Ising model on the centred rectangular lattice, with J₁, J₂, J₃, J₄, J₅ and h

The infinite centred rectangular lattice consists of the integer points (x, y) with x + y even, with metric R² = x² + 2y². Each site has a spin σ = ±1, and H = Σ J σᵢσⱼ − Σ h σᵢ, counting each pair once, with couplings labelled by symmetry class.

class | R² | example | pairs per site
1 | 3 | (0,0) to (1,1) | 2
2 | 4 | (0,0) to (2,0) | 1
3 | 8 | (0,0) to (0,2) | 1
4 | 11 | (0,0) to (3,1) | 2
5 | 12 | (0,0) to (2,2) | 2

Bound the ground-state energy per site, E₀, for (J₁, J₂, J₃, J₄, J₅, h) = (−5, −2, −3, 4, 1, 1), (4, −1, 2, 1, 1, 6), (3, 1, 2, 1, 1, 1) and (12, 3, 9, 2, 4, 2).

With spatial averages M = ⟨σ⟩ and C = ⟨σᵢσⱼ⟩, the energy per site is E = 2J₁C₁ + J₂C₂ + J₃C₃ + 2J₄C₄ + 2J₅C₅ − hM. An inequality that holds in every state of a small cluster can be averaged over all the cluster's symmetry images. That makes it a linear constraint on these moments in any configuration, periodic or not. Below, a, b, c, … are the values on a cluster's sites, in order, and brackets give the classes of their pairs. Each step adds a constraint that the last optimum violates, and minimizes E again. The steps were picked from a wider search, with the final certificate known.

For (−5, −2, −3, 4, 1, 1), E = −M − 10C₁ − 2C₂ − 3C₃ + 8C₄ + 2C₅. Term by term, E ≥ −26 at the moments (M, C₁, C₂, C₃, C₄, C₅) = (1, 1, 1, 1, −1, −1).
On the pair a (0,0), b (3,1) [in class 4], L₁ = ⟨(1−a)(1−b)⟩ = 1 − 2M + C₄ ≥ 0. It was −2 at the last optimum; now linear programming gives E ≥ −25 at (0, 1, 1, 1, −1, −1).
On the straight row a (0,0), b (1,1), c (2,2) [ab, bc in class 1; ac in 5], ⟨(a−b+c)²⟩ = 3 − 4C₁ + 2C₅ ≥ 1, as the sum is odd, so L₂ = 1 − 2C₁ + C₅ ≥ 0. It was −2; now E ≥ −21 at (0, 1, 1, 1, −1, 1).
On (1,−1), (0,0), (3,1) [ab in 1; bc in 4; ac in 5], (b+c−a)² ≥ 1 gives L₃ = 1 − C₁ + C₄ − C₅ ≥ 0. It was −2; now E ≥ −17 at (0, 1/3, 1, 1, −1, −1/3).
On (0,0), (2,0), (0,2) [ab in 2; ac in 3; bc in 5], (b+c−a)² ≥ 1 gives L₄ = 1 − C₂ − C₃ + C₅ ≥ 0. It was −4/3; now E ≥ −43/3 at (0, 1/3, −1/3, 1, −1, −1/3).
The certificate is E + 43/3 = (1/2)L₁ + (10/3)L₂ + (10/3)L₃ + 2L₄ + (1 − C₃) + (25/6)(1 + C₄), in which no term is negative. From above, a search of periodic cells suggests σ = −1 only where x ≡ 0, 1, 2 mod 6 (6-site cell). Per cell 4 of 12, 4 of 6, 0 of 6, 12 of 12 and 8 of 12 pairs are antiparallel, which matches the optimum, so E₀ = −43/3.
Relative to the ordering energy (a uniformly random configuration’s energy minus this one’s), 43/3, the gap went 81%, 74%, 47%, 19%, 0, and dropping one constraint reopens it to 7.0% (L₁), 47% (L₂), 47% (L₃) or 19% (L₄). For general couplings the multipliers are h/2 on L₁, (J₂ + 2J₅ − 2J₁)/3 on L₂, (−2J₁ − 2J₂ − 4J₅)/3 on L₃, −J₂ on L₄, J₂ − J₃ on (1 − C₃) and (4J₁ + 4J₂ + 12J₄ + 8J₅ − 3h)/6 on (1 + C₄). Varying h alone, the proof holds for 0 ≤ h ≤ 28/3. Above 28/3 the structure is beaten by σ = +1 everywhere, with moments (1, 1, 1, 1, 1, 1).

For (4, −1, 2, 1, 1, 6), E = −6M + 8C₁ − C₂ + 2C₃ + 2C₄ + 2C₅. With L₁ to L₄, E ≥ −17 at (1, −1, 1, −1, 1, −1).
On (0,0), (1,1) [in class 1], L₅ = ⟨(1−a)(1−b)⟩ = 1 − 2M + C₁ ≥ 0. It was −2; now E ≥ −15 at (0, −1, 1, −1, −1, −1).
On the sites of L₂, (a+b+c)² ≥ 1 gives L₆ = 1 + 2C₁ + C₅ ≥ 0. It was −2; now E ≥ −11 at (0, −1, 1, −1, −1, 1).
On (0,0), (3,1), (0,2) [ac in 3; ab, bc in 4], (a+b+c)² ≥ 1 gives L₇ = 1 + C₃ + 2C₄ ≥ 0. It was −2; now E ≥ −9 at (0, −1, 1, −1, 0, 1).
On the sites of L₄, (a−b+c)² ≥ 1 gives L₈ = 1 − C₂ + C₃ − C₅ ≥ 0. It was −2; now E ≥ −8 at (1/2, 0, 1, −1, 0, −1).
On (0,0), (0,2) [in class 3], L₉ = ⟨(1−a)(1−b)⟩ = 1 − 2M + C₃ ≥ 0. It was −1; now E ≥ −23/3 at (1/3, −1/3, 1, −1/3, −1/3, −1/3).
The certificate is E + 23/3 = (8/3)L₅ + (8/3)L₆ + L₇ + (2/3)L₈ + (1/3)L₉ + (1/3)(1 − C₂). Take σ = −1 only where y ≡ 0 mod 3 (3-site cell). Per cell 4 of 6, 0 of 3, 2 of 3, 4 of 6 and 4 of 6 pairs are antiparallel, which matches the optimum, so E₀ = −23/3.
Relative to the ordering energy, 23/3, the gap went 122%, 96%, 43%, 17%, 4.3%, 0, and dropping one constraint reopens it to 17% (L₅), 70% (L₆), 17% (L₇), 17% (L₈) or 4.3% (L₉). The simpler choice of σ = −1 only where x ≡ 0 mod 2 (2-site cell) has moments (0, −1, 1, 1, −1, 1), so the certificate's nonzero term is L₉ = 2, and it lies (1/3)·2 = 2/3 above the lower bound.

For (3, 1, 2, 1, 1, 1), E = −M + 6C₁ + C₂ + 2C₃ + 2C₄ + 2C₅. With L₁ to L₉, E ≥ −7 at (0, −1, −1, −1, 0, 1).
On (0,0), (1,1), (0,2) [ab, bc in 1; ac in 3], (a+b+c)² ≥ 1 gives L₁₀ = 1 + 2C₁ + C₃ ≥ 0. It was −2; now E ≥ −16/3 at (1/3, −1/3, −1, −1/3, −1/3, −1/3).
On a (0,0), b (2,0), c (−1,1), d (1,1), e (0,2) [ac, ad, bd, ce, de in 1; ab, cd in 2; ae in 3; bc in 4; be in 5], ⟨(a+b+c+d+e)²⟩ = 5 + 10C₁ + 4C₂ + 2C₃ + 2C₄ + 2C₅ ≥ 1, so L₁₁ = 2 + 5C₁ + 2C₂ + C₃ + C₄ + C₅ ≥ 0. It was −8/3; now E ≥ −4 at (1/3, −1/3, 1/3, −1/3, −1/3, −1/3).
On a (0,0), b (2,0), c (−1,1), d (1,1), e (0,2), f (2,2) [ac, ad, bd, ce, de, df in 1; ab, cd, ef in 2; ae, bf in 3; bc, cf in 4; af, be in 5], ⟨(a+b+c+d+e+f−1)²⟩ = 7 − 12M + 12C₁ + 6C₂ + 4C₃ + 4C₄ + 4C₅ ≥ 1, so L₁₂ = 3 − 6M + 6C₁ + 3C₂ + 2C₃ + 2C₄ + 2C₅ ≥ 0. It was −2; now E ≥ −23/6 at (−1/6, 0, 0, −1, 0, −1).
On a (0,0), b (2,0), c (1,1), d (0,2), e (2,2) [ac, bc, cd, ce in 1; ab, de in 2; ad, be in 3; ae, bd in 5], ⟨(a+b+c+d+e)²⟩ = 5 + 8C₁ + 4C₂ + 4C₃ + 4C₅ ≥ 1, so L₁₃ = 1 + 2C₁ + C₂ + C₃ + C₅ ≥ 0. It was −1; now E ≥ −11/3 at (0, −1/3, 1/3, −1/3, −1/3, −1/3).
The certificate is E + 11/3 = (4/3)L₆ + (3/4)L₇ + (7/12)L₁₀ + (1/6)L₁₁ + (1/6)L₁₂ + (1/6)L₁₃. Take σ = −1 only where 3x − y ≡ 0, 2, 6 mod 12 (6-site cell). Per cell 8 of 12, 2 of 6, 4 of 6, 8 of 12 and 8 of 12 pairs are antiparallel, which matches the optimum, so E₀ = −11/3.
Relative to the ordering energy, 11/3, the gap went 91%, 45%, 9.1%, 4.5%, 0, and dropping one constraint reopens it to 15% (L₆), 36% (L₇), 7.1% (L₁₀), 18% (L₁₁), 9.1% (L₁₂) or 4.5% (L₁₃). As M = (1/12)L₇ − (1/12)L₁₀ + (1/6)L₁₁ − (1/6)L₁₂ + (1/6)L₁₃, any configuration within ε of E₀ has −ε ≤ M ≤ ε.

For (12, 3, 9, 2, 4, 2), E = −2M + 24C₁ + 3C₂ + 9C₃ + 4C₄ + 8C₅. With L₁ to L₁₃, E ≥ −43/3 at (1/6, −1/6, 2/3, −2/3, −1/6, −2/3).
On a cluster of 14 sites, optimized weights (not listed), checked on all 2¹⁴ states, give L₁₄ = 27 − 30M + 32C₁ + 11C₂ + 18C₃ + 16C₄ + 18C₅ ≥ 0. It was −8/3; now E ≥ −85/6 at (1/12, −1/4, 1/2, −1/2, −1/4, −1/2).
The certificate is E + 85/6 = (55/12)L₆ + (71/48)L₇ + (197/48)L₁₀ + (1/48)L₁₂ + (9/4)L₁₃ + (1/16)L₁₄. Take σ = −1 only where y ≡ 0, 1 mod 4 (4-site cell). Per cell 4 of 8, 0 of 4, 4 of 4, 4 of 8 and 8 of 8 pairs are antiparallel, and the moments are (0, 0, 1, −1, 0, −1), so −85/6 ≤ E₀ ≤ −14. The gap, (1/48)·2 + (1/16)·2 = 1/6, comes from L₁₂ = 2 and L₁₄ = 2. The search did not close it.
Relative to the ordering energy, 14, the gap went 2.4%, 1.2%, and dropping one constraint widens it to 14% (L₆), 22% (L₇), 13% (L₁₀), 1.3% (L₁₂), 17% (L₁₃) or 2.4% (L₁₄). The simpler choice of σ = −1 only where y ≡ 0 mod 3 (3-site cell) has moments (1/3, −1/3, 1, −1/3, −1/3, −1/3), so the certificate's nonzero term is L₁₃ = 2/3, and it lies (9/4)·(2/3) = 3/2 above the lower bound.

The searches whose results were kept took 2 s.